Cutting a Möbius ladder with 5 rungs into fragments: lower bounds in the Hubbard model

The 10 sites have one orbital each, and the 15 bonds are 1–2–…–10, 1–6, 1–10, 2–7, 3–8, 4–9 and 5–10. The Hamiltonian is H = −t Σ hᵢⱼ + U Σ nᵢ↑nᵢ↓, where hᵢⱼ = Σσ (c†ᵢσ cⱼσ + h.c.) hops along a bond. Here t = 1 and U = 8, so energies are in units of t.

We bound E₀, the lowest energy of this finite lattice model with eight electrons, using interacting pieces of at most six sites.

Bounds are rounded outwards (lower ones down, upper ones up, after a tiny safety margin that can shift even round values), unless marked “about”. Gaps and percentages come from the printed numbers.

From above, the best determinant found, with Sᶻ = 1, gives −5.613 and a Lanczos vector of spin 0 over 44,100 determinants gives E₀ ≤ −7.442, with a hopping energy of −9.69. For a lower bound, put xᵢ = nᵢ − 1 and qᵢ = xᵢ²/2. Since Σxᵢ = −2, the on-site terms equal 8Σqᵢ − 8, and any multiple μ(Σxᵢ + 2) can be subtracted. If H is cut into pieces, E₀ is at least the sum of their lowest eigenvalues, each taken over all electron numbers N and spins S (Anderson's bound).

Start with the connected triples. Each term is shared equally among those of the 30 pieces that contain it. Here μ = −2.4, which leaves a constant of −3.2. Like pieces share a row.

piece | how many | N, S | energy ≥
−0.25(h₁₂ + h₂₃) + (8/9)(q₁ + q₂ + q₃) + (4/15)(x₁ + x₂ + x₃) | 30 | 3, 1/2 | −0.335

So E₀ ≥ −3.2 − 30×0.335 = −13.250. The pieces' ground states disagree: ⟨q₁⟩ is 0.066 in {1, 2, 3} but 0.113 in {1, 6, 10} (the symmetry-averaged trial state has 0.128). Moving a little of a term to the piece where it contributes the higher energy raises the sum.

The next table tunes the shares, then adds a free-electron piece that spans the whole graph (its minimum is −Σ|one-electron levels|), and then lets overlapping pieces trade terms Sᵢ·Sⱼ, xᵢxⱼ and longer hops that cancel in the sum. Each entry has its own tuned μ.

pieces | how many | sites in each | equal | tuned | free piece | trades | gap/hopping energy | seconds
bonds | 15 | 2 | −15.64 | −15.64 | −12.36 | −12.36 | 51% | 0.2
stars (a site and its neighbours) | 10 | 4 | −11.14 | −10.34 | −10.34 | −10.18 | 28% | 0.2
connected triples | 30 | 3 | −13.23 | −12.90 | −11.77 | −11.09 | 38% | 0.3
squares | 5 | 4 | −10.83 | −10.83 | −10.49 | −10.17 | 28% | 0.2
connected sets of four | 55 | 4 | −11.96 | −9.94 | −9.94 | −9.38 | 20% | 1.6
fused squares (joined in pairs where they share a bond) | 5 | 6 | −9.01 | −8.70 | −8.70 | −8.42 | 10% | 3.0
bonds with all their neighbours | 15 | 6 | −9.29 | −8.67 | −8.67 | −8.42 | 10% | 11

For the bonds with all their neighbours, the three steps remove 34%, 0% and 14% of the equal shares' gap. Without the free piece, the tuned bonds do worse than simply dropping U, which gives about −13.71.

Here is a whole certificate on the fused squares, with the shares from the column “trades” rounded. Here μ = −2.88, which leaves a constant of −2.24. Copies are images under the symmetries of H. A piece's slack is its mean in the symmetry-averaged trial state less its bound.

piece | copies | N, S | energy ≥ | slack
−0.49(h₁₂ + h₂₃ + h₆₇ + h₇₈) + 0.06(h₁₃ + h₆₈) − 0.21(h₁₆ + h₃₈) − 0.01(h₁₇ + h₂₆ + h₂₈ + h₃₇) − 0.06(h₁₈ + h₃₆) − 0.5h₂₇ + 1.68(q₁ + q₃ + q₆ + q₈) + 4.64(q₂ + q₇) + 0.59(x₁ + x₃ + x₆ + x₈) + 1.62(x₂ + x₇) − 0.17(x₁x₆ + x₃x₈) + 0.34x₂x₇ − 0.01(S₁·S₆ + S₃·S₈) + 0.02S₂·S₇ | 5 | 5, 1/2 | −1.092 | 0.175
−0.02(h₁₂ + h₁,₁₀ + h₂₃ + h₃₄ + h₄₅ + h₅₆ + h₆₇ + h₇₈ + h₈₉ + h₉,₁₀) − 0.06(h₁₃ + h₁₉ + h₂₄ + h₂,₁₀ + h₃₅ + h₄₆ + h₅₇ + h₆₈ + h₇₉ + h₈,₁₀) + 0.06(h₁₄ + h₁₈ + h₂₅ + h₂₉ + h₃₆ + h₃,₁₀ + h₄₇ + h₅₈ + h₆₉ + h₇,₁₀) + 0.02(h₁₅ + h₁₇ + h₂₆ + h₂₈ + h₃₇ + h₃₉ + h₄₈ + h₄,₁₀ + h₅₉ + h₆,₁₀) − 0.08(h₁₆ + h₂₇ + h₃₈ + h₄₉ + h₅,₁₀) + 0.08(x₁ + x₂ + x₃ + x₄ + x₅ + x₆ + x₇ + x₈ + x₉ + x₁₀) | 1 | free | −0.801 | 0.182

So E₀ ≥ −2.24 − 5×1.092 − 0.801 = −8.501. The slacks of all copies add up to 1.057, which is this certificate's gap up to rounding, and 83% of that lies in the piece on {1, 2, 3, 6, 7, 8} and its images. The best entry in the table of all the cuts gives −8.42 ≤ E₀ ≤ −7.442.